Confining the equilibrium size of ³A₁ in two electrons on five charges 1/2 (centred tetrahedron)

Two electrons move in the continuum around fixed point charges: X(2), X(3), X(4) and X(5) form a regular tetrahedron, at a distance R from X(1) at its centre. In atomic units Ĥ = h₁ + h₂ + 1/r₁₂ + C/R, with h = −∇²/2 − (1/2)/r_X(1) − (1/2)/r_X(2) − (1/2)/r_X(3) − (1/2)/r_X(4) − (1/2)/r_X(5). Here C/R is the centres' exact repulsion, so C is 4·(1/4)/1 + 6·(1/4)/1.633 ≈ 1.919. The point group is Td, with X(1) at (0, 0, 0)R and X(2) at (0.58, 0.58, 0.58)R and the others placed by symmetry. E(R) is the lowest level in ³A₁ (totally symmetric). Where is its minimum, with the shape held fixed?

Bounds are rounded outwards (lower ones down, upper ones up), C is rounded down in the bound for small R, and each chord's constant term comes from its rounded slope. Gaps and percentages come from the printed numbers, and the gaps are rounded up.

At each size, h is replaced by certified lower bounds on its levels, and 1/r₁₂ by the smaller (Q r₁₂ Q)⁻¹ on a set Q of orbital pairs. That is Bazley's lower bound on E, and it also gives a ρ below the next level. A normalized ψ of K correlated Gaussians gives the upper bound λ, with residual r = (Ĥ − λ)ψ. For a shift c that makes Ĥ + c positive, (Ĥ − E)(Ĥ − ρ)/(Ĥ + c) ≥ 0. This weighted form of Temple's inequality puts E within the gap μ(ρ + c)/(ρ − λ) of λ, for a certified μ ≥ ⟨r|(Ĥ + c)⁻¹|r⟩, rounded up far enough to cover the rounding of λ. An uncertified scan with a small basis locates the well and guides the choice of sizes. At R = 4.87, where ρ = −0.293 and c = 1.127:

K | λ | weighted gap
8 | −0.3200 | 0.00340·0.834/0.0270 ≤ 0.1051
16 | −0.3212 | 0.000709·0.834/0.0282 ≤ 0.0210
32 | −0.32149 | 0.000110·0.834/0.02849 ≤ 0.00323
64 | −0.321533 | 1.16×10⁻⁵·0.834/0.028533 ≤ 0.000340

The well's lowest upper bound is U = −0.321533, at R = 4.87. Other sizes, each with its own c, can do with fewer Gaussians where they lie well above that:

R | Bazley | ρ | K | λ | weighted gap | best lower bound L | seconds
1.2 | −0.0398 | 0.061 | 8 | −0.0374 | 0.00174·2.583/0.0984 ≤ 0.0457 | −0.0398 | 19
2.5 | −0.2997 | −0.238 | 8 | −0.2973 | 0.00277·1.385/0.0593 ≤ 0.0647 | −0.2997 | 21
3.4 | −0.3192 | −0.269 | 64 | −0.317824 | 8.24×10⁻⁶·1.137/0.048824 ≤ 0.000192 | −0.318016 | 79
3.85 | −0.3216 | −0.298 | 64 | −0.320241 | 9.10×10⁻⁶·1.054/0.022241 ≤ 0.000432 | −0.320673 | 73
4.1 | −0.3222 | −0.298 | 64 | −0.320903 | 8.93×10⁻⁶·1.045/0.022903 ≤ 0.000408 | −0.321311 | 67
4.87 | −0.3235 | −0.293 | 64 | −0.321533 | 1.16×10⁻⁵·0.834/0.028533 ≤ 0.000340 | −0.321873 | 91
5.4 | −0.3235 | −0.288 | 64 | −0.321105 | 1.10×10⁻⁵·0.837/0.033105 ≤ 0.000279 | −0.321384 | 76
5.6 | −0.3231 | −0.287 | 64 | −0.320774 | 9.42×10⁻⁶·0.831/0.033774 ≤ 0.000232 | −0.321006 | 85
5.8 | −0.3227 | −0.311 | 64 | −0.320350 | 9.54×10⁻⁶·0.799/0.009350 ≤ 0.000816 | −0.321166 | 73
6.6 | −0.3198 | −0.272 | 64 | −0.317841 | 7.41×10⁻⁶·0.838/0.045841 ≤ 0.000136 | −0.317977 | 70
9 | −0.3077 | −0.257 | 16 | −0.30616 | 0.000363·0.89/0.04916 ≤ 0.00658 | −0.3077 | 34
15 | −0.2847 | −0.280 | 8 | −0.2831 | 0.00155·1.103/0.0031 ≤ 0.5515 | −0.2847 | 16
27 | −0.2781 | −0.279 | 32 | −0.2685 | no bound | −0.2781 | 28
50 | −0.2602 | −0.248 | 8 | −0.2591 | 0.00149·1.204/0.0111 ≤ 0.1617 | −0.2602 | 31
100 | −0.2552 | −0.237 | 8 | −0.2541 | 0.00149·1.234/0.0171 ≤ 0.1076 | −0.2552 | 30

Scaling lengths by R turns R²Ĥ into a kinetic energy plus R times a fixed potential, so R²E is concave and lies above its chords. Between sizes a and b, R²(E − U) is therefore at least its own chord less |U|(R − a)(b − R). Give each size with L > U the reach w = R√((L − U)/|U|), rounded down. By Cauchy–Schwarz, E stays above U between two sizes whose reaches add up to more than the step between them:

R | L − U | w | w + next w, against the step
1.2 | 0.281733 | 1.12 | 1.771 > 1.3
2.5 | 0.021833 | 0.651 | 1.006 > 0.9
3.4 | 0.003517 | 0.355 | 0.554 > 0.45
3.85 | 0.000860 | 0.199 | 0.306 > 0.25
4.1 | 0.000222 | 0.107 | —
4.87 | −0.000340 | no reach | —
5.4 | 0.000149 | 0.116 | 0.342 > 0.2
5.6 | 0.000527 | 0.226 | 0.421 > 0.2
5.8 | 0.000367 | 0.195 | 0.889 > 0.8
6.6 | 0.003556 | 0.694 | 2.554 > 2.4
9 | 0.013833 | 1.86 | 6.93 > 6
15 | 0.036833 | 5.07 | 14.99 > 12
27 | 0.043433 | 9.92 | 31.72 > 23
50 | 0.061333 | 21.8 | 67.2 > 50
100 | 0.066333 | 45.4 | —

For small R, uniting the centres and dropping the electrons' repulsion (1s 2s, charge 5/2) gives E ≥ −3.90625 + 1.9185/R, which is at least −0.07 up to R = 0.5. Its reach there is 0.442, and 1.562 > 0.7 joins it to R = 1.2. For large R, the lowest level of h is above −0.1451 at R = 100 and never falls on stretching (Lieb and Simon), so from there on E ≥ −0.2902 > U. Over all R, then, E is lowest between R = 4.1 and 5.4 (±14%). The chords there, rounded down to R²E ≥ 6.486589 − 2.899470R and 8.333595 − 3.278732R, keep E above −0.32402 and −0.32250, so that minimum is in [−0.32402, −0.321533]. The minimum is between 0.071533 and 0.07402 below separated centres with one 1s electron on a charge 1/2 and one 1s electron on another charge 1/2 (−1/8 − 1/8 = −0.25), a depth known to ±1.7%. Other ways of breaking up, or of changing shape, may lie lower. Bazley's bounds alone first exceed U at R = 3.4 and 6.6, going outwards.